Bose–Bose mixture on the lattice of corner-sharing octahedra at filling 3/4 + 1/4

Each site of the infinite lattice of corner-sharing octahedra (the anion sites of a cubic perovskite) holds any number of bosons a and b, with n = n_a + n_b. A site has 8 neighbours.
H = −Σ_⟨ij⟩ K_ij + Σ u_i, with K_ij = a_i†a_j + ½b_i†b_j + h.c. and u = (5/2)n_a(n_a − 1) + (5/2)n_b(n_b − 1) + (15/2)n_a n_b.
Bound e, the lowest energy per site at mean density ⟨n_a⟩ = 3/4 and ⟨n_b⟩ = 1/4.

Bounds and percentage ranges are rounded outwards (lower ends down, upper ends up). Gaps and other percentages come from the printed numbers.

Anderson's bound writes H as a sum of overlapping cluster Hamiltonians h, each at least its lowest level. A chemical potential handles the density: replacing u by v = u + 3.4n_a − 0.5n_b shifts e by 2.425. Each h conserves N = Σ n, so small N can be diagonalized (levels at or near the minimum are rounded down, to certified floors). For the tail of large N, h is bounded by a sum of one-site floors, since K_ij ≤ κ_i + κ_j with κ = n_a + ½n_b, and minimizing over the composition gives u ≥ (5/2)n² − (5/2)n. Of the coefficients of n_a and n_b, the lower is used for n.
A bond has h = −K₁₂ + (1/8)(v₁ + v₂). On |a, a⟩, |a², 0⟩ (symmetrized) it is [0.85, −2; −2, 1.475]. For N = 0…4 the lowest levels, with their (N_a, N_b), are 0, −0.575 (1, 0), −0.8618 (2, 0), −0.857 (0, 3), −0.553 (0, 4). For whole n the floor is 0.3125n² − 0.8875n ≥ 0.7n − 1.95 on each end, so h ≥ 0.7N − 3.9, which is at least −0.4 from N = 5 on. So e ≥ −2.425 + 4 × (−0.8618) ≥ −5.873.

Trial states bound e from above. The best Gutzwiller product of one-site states that was found without phase separation has probabilities P(0), P(1), … ≈ 0.273, 0.491, 0.202, 0.032, 0.002, <0.001, … with |⟨a⟩| = 0.84 and |⟨b⟩| = 0.47. From its unrounded amplitudes, on-site energy 1.785 and hopping −6.547 give e ≤ −4.762. Products of clusters of 2 sites, holding 1/8 of the bonds, give −4.767. Separating the species, each at density 1, in a cluster product, gives 3/4 × (−5.978) + 1/4 × (−2.235), or e ≤ −5.042.

In the table, a cluster's bonds first have equal weights within a class, each with its share of its ends. Then each u, n_a, n_b and bond gets its own weight. The chemical potential is optimized for every entry. Sectors up to the listed N are certified one by one, on symmetric states, which hold the lowest level by Perron–Frobenius. Gaps from the reweighted bounds to −5.042 are relative to T = 6.65, the size of the hopping energy in the phase-separated state.
clusters | sites | N ≤ | states in the largest sector | e ≥ (equal) | e ≥ (reweighted) | gap | seconds
bonds | 2 | 18 | 50 | −5.871 | −5.871 | 12% | 0.5
pairs of adjacent bonds | 3 | 8 | 117 | −5.575 | −5.565 | 7.9% | 0.4
triangles | 3 | 8 | 42 | −5.565 | −5.565 | 7.9% | 0.1
two triangles on one bond | 4 | 10 | 856 | −5.427 | −5.422 | 5.7% | 2

Once averaged over the lattice's symmetries, a state has the same ⟨n⟩, ⟨u⟩ and ⟨K⟩ throughout each class, and reweighting exploits that. The optimum of the equally weighted two triangles on one bond has these uncertified averages:
part | averages | its best share of the class's u or K
α: 2 sites of degree 3 | ⟨n⟩ = 1.00, ⟨u⟩ = 1.370 | 0.74
β: 2 sites of degree 2 | ⟨n⟩ = 1.00, ⟨u⟩ = 1.303 | 0.26
1 bond α–α | ⟨K⟩ = 1.69 | 0.33
4 bonds α–β | ⟨K⟩ = 1.69 | 0.67
After reweighting, ⟨u⟩ = 1.350 on sites and ⟨K⟩ = 1.69 on bonds. Leaving the weights of n, of u or of the bonds unoptimized gives −5.424, −5.427 or −5.425. With all weights free, also making equivalent sites agree on every P(n) up to n = 4 adds nothing visible. At the reweighted optimum (−5.422) the 4-site cluster has N = 4. Thus −5.422 ≤ e ≤ −5.042, and the Gutzwiller bound is too high by 4.2% to 10% of T.

With the hopping scaled by s, using reweighted two triangles on one bond:
s | e ≥ | Gutzwiller e ≤
1/4 | −0.662 | −0.318
1/2 | −2.120 | −1.620
3/4 | −3.744 | −3.150
5/4 | −7.125 | −6.416
3/2 | −8.841 | −8.094
2 | −12.295 | −11.492
As e is concave in s, the true hopping energy at s = 1 is at least (−12.295 + 5.042)/1 = −7.253 and at most (−5.042 + 2.12)/0.5 = −5.844.